Eight spin-polarized electrons on Haldane's sphere at 2l = 21 with softened Coulomb repulsion in the n = 1 level

N = 8 spin-polarized electrons share the 22 orbitals of one Landau level on a sphere, a finite shell with l = 21/2. That is the value 2l = 3 N − 3 of Laughlin's ν = 1/3 state. With n_m the number of pairs of angular momentum 2l − m (m odd), and Haldane's pseudopotentials V_m as coefficients,
H = 0.2505 n₁ + 0.2242 n₃ + 0.2044 n₅ + 0.1896 n₇ + 0.1787 n₉ + 0.1705 n₁₁ + 0.1644 n₁₃ + 0.16 n₁₅ + 0.157 n₁₇ + 0.1551 n₁₉ + 0.1543 n₂₁.
These are the rounded values for 1/√(r² + 9) (in units of e²/εℓ) in the n = 1 Landau level, with r the chord in magnetic lengths ℓ and radius √(19/2). There is no neutralizing background. Bound the ground-state energy E.

Bounds are rounded outwards (lower ones down, upper ones up), and the certificate's constant down. Gaps come from the printed numbers.

The 11 numbers n_m ≥ 0 sum to 28. Spread evenly over the pair states they give 5.5849, the mean energy of all 319,770 states. The occupations 1100000000001111110000 of the L_z orbitals give E ≤ 5.4431. An unrestricted determinant (0.4 s) gives E ≤ 5.4256. The best vector in 8,512 occupation states (0.3 s) gives E ≤ 5.3958. Gaps to the best upper bound are given as shares of the 0.1891 gained below that mean.

Minimizing ⟨H⟩ over mean n_m, under conditions that every state obeys, bounds E from below. The rank-k density multipole has the square G_k = 8 + 2 Σ R_k(m) n_m ≥ 0, where the 6j symbol in R_k(m) = 22(−1)^m{21/2 21/2 21−m; 21/2 21/2 k} makes it a polynomial in x = (21 − m)(22 − m)/241.5 − 1: R₁ = x, R₂ = (483 x² + 2 x − 161)/320.
With G₁ alone, the minimum 5.2918 has n₇ = 238/9 and n₉ = 14/9, where R₁ ≈ −0.130, −0.354 and G₁ = 0. Dually, with rounded multipliers, every V_m ≥ 0.1959 + 0.0487 R₁, and Σ R_k n_m ≥ −4, so E ≥ 28·0.1959 − 4·0.0487 ≥ 5.2904.
With G₁ and G₂ alone, the minimum 5.3829 has n₅ ≈ 20.16, n₇ = 46/31 and n₂₁ = 108/17, where R₂ ≈ −0.478, −0.478, 1.000 and G₁ = G₂ = 0. Dually, again with rounded multipliers, every V_m ≥ 0.2018 + 0.0576 R₁ + 0.0100 R₂, so E ≥ 28·0.2018 − 4·0.0676 ≥ 5.3800.
With G₁, …, G₃ alone, the minimum 5.3898 has n₁ ≈ 2.56, n₅ ≈ 6.79, n₇ ≈ 13.69 and n₂₁ ≈ 4.96, where R₃ ≈ −0.083, −0.198, 0.184, −1.000 and G₁ = G₂ = G₃ = 0.
With G₁, …, G₅ alone, the minimum 5.3901 has n₁ ≈ 2.31, n₅ ≈ 8.94, n₇ ≈ 11.00, n₁₅ ≈ 2.01 and n₂₁ ≈ 3.73, where R₅ ≈ −0.468, 0.260, −0.205, 0.373, −1.000 and G₁ = G₂ = G₃ = G₅ = 0.
Each row gives the bound, and the multipole that its minimum violates most, both from unrounded n_m.
conditions | E ≥ | gap | worst multipole | time
G_k, k ≤ 1 | 5.2918 | 55% | G₂ = −18 | <1 ms
G_k, k ≤ 2 | 5.3829 | 6.8% | G₁₃ = −17 | <1 ms
G_k, k ≤ 3 | 5.3898 | 3.2% | G₁₅ = −12 | <1 ms
G_k, k ≤ 4 | 5.3898 | 3.2% | G₁₅ = −12 | <1 ms
G_k, k ≤ 5 | 5.3901 | 3.0% | G₁₅ = −6.8 | 1 ms
G_k, k ≤ 6 | 5.3901 | 3.0% | G₁₅ = −6.8 | 1 ms
G_k, k ≤ 8 | 5.3901 | 3.0% | G₁₅ = −4.8 | 2 ms
G_k, k ≤ 10 | 5.3901 | 3.0% | G₁₅ = −4.8 | 2 ms
G_k, k ≤ 12 | 5.3901 | 3.0% | G₁₅ = −4.8 | 2 ms
G_k, k ≤ 16 | 5.3902 | 3.0% | all ≥ 0 | 4 ms
Onsager's choice, subtracting the potential's own multipole expansion, gives 5.3889 (gap 3.6%).

A rounded certificate for the full linear program subtracts
0.02964 G₁ + 0.00597 G₂ + 0.00062 G₃ + 0.00002 G₅ + 0.00007 G₁₄ + 0.00008 G₁₅
from H, leaving the constant −0.291200 and pair energies ≥ 0.202903. So E ≥ 28·0.202903 − 0.291200 ≥ 5.3900. The best trial state's excess of 0.0058 over that sits, by unrounded values, in G₂ (42%), G₃ (27%), G₁₅ (7%), G₁₄ (6%), n₃ (6%) and G₅ (4%), with the other 8% in smaller terms. The unrounded certificate, which isn't printed, proves the stronger 5.3902.

For cubic O, O†O + OO† has no three-body part, so it constrains the n_m too. Its positivity for O = a†a†a† (T1: 27 blocks up to 4×4, 40 ms) gives 5.3904 (gap 2.9%). Adding O = a†a†a (T2: 31 blocks up to 11×11, 0.1 s) gives 5.3943 (gap 0.79%). In all, 5.3943 ≤ E ≤ 5.3958, with the lower bound from the run with T2, whose own certificate isn't printed.

The mean n_m for m ≤ 19 at each optimum, and the structure factor from all the unrounded n_m (uncertified):
m | x | spread evenly | linear program | + T1, T2 | best trial
1 | 0.74 | 4.97 | 2.28 | 0.26 | 0.10
3 | 0.42 | 4.48 | 0 | 6.90 | 7.64
5 | 0.13 | 4.00 | 9.39 | 5.75 | 5.29
7 | −0.13 | 3.52 | 9.87 | 3.98 | 3.32
9 | −0.35 | 3.03 | 0.96 | 2.75 | 2.78
11 | −0.54 | 2.55 | 0 | 2.25 | 2.69
13 | −0.70 | 2.06 | 0 | 2.03 | 2.38
15 | −0.83 | 1.58 | 1.12 | 1.77 | 1.84
17 | −0.92 | 1.09 | 0 | 1.34 | 1.21
19 | −0.98 | 0.61 | 2.69 | 0.81 | 0.63
G_k/8 for k = 1, …, 12, linear program: 0, 0, 0, 3.22, 0, 0.44, 0.06, 1.91, 0.62, 1.43, 0.70, 1.19.
+ T1, T2: 0.00, 0.03, 0.27, 1.25, 1.43, 1.26, 1.06, 0.87, 0.70, 0.58, 0.52, 0.49.
Best trial: 0.00, 0.05, 0.31, 1.01, 1.57, 1.39, 1.09, 0.84, 0.65, 0.52, 0.46, 0.47.

Adding ⟨H⟩ ≤ 5.3958 and extremizing each quantity proves that every ground state has ⟨n₁⟩ ≤ 1.73, 3.04 ≤ ⟨n₃⟩ ≤ 8.47, 6.28 ≤ ⟨G₅⟩ ≤ 16.52 and G₁ ≤ 0.0500. As L(L + 1) = 120.75 G₁, its angular momentum is L ≤ 2, out of a possible 56.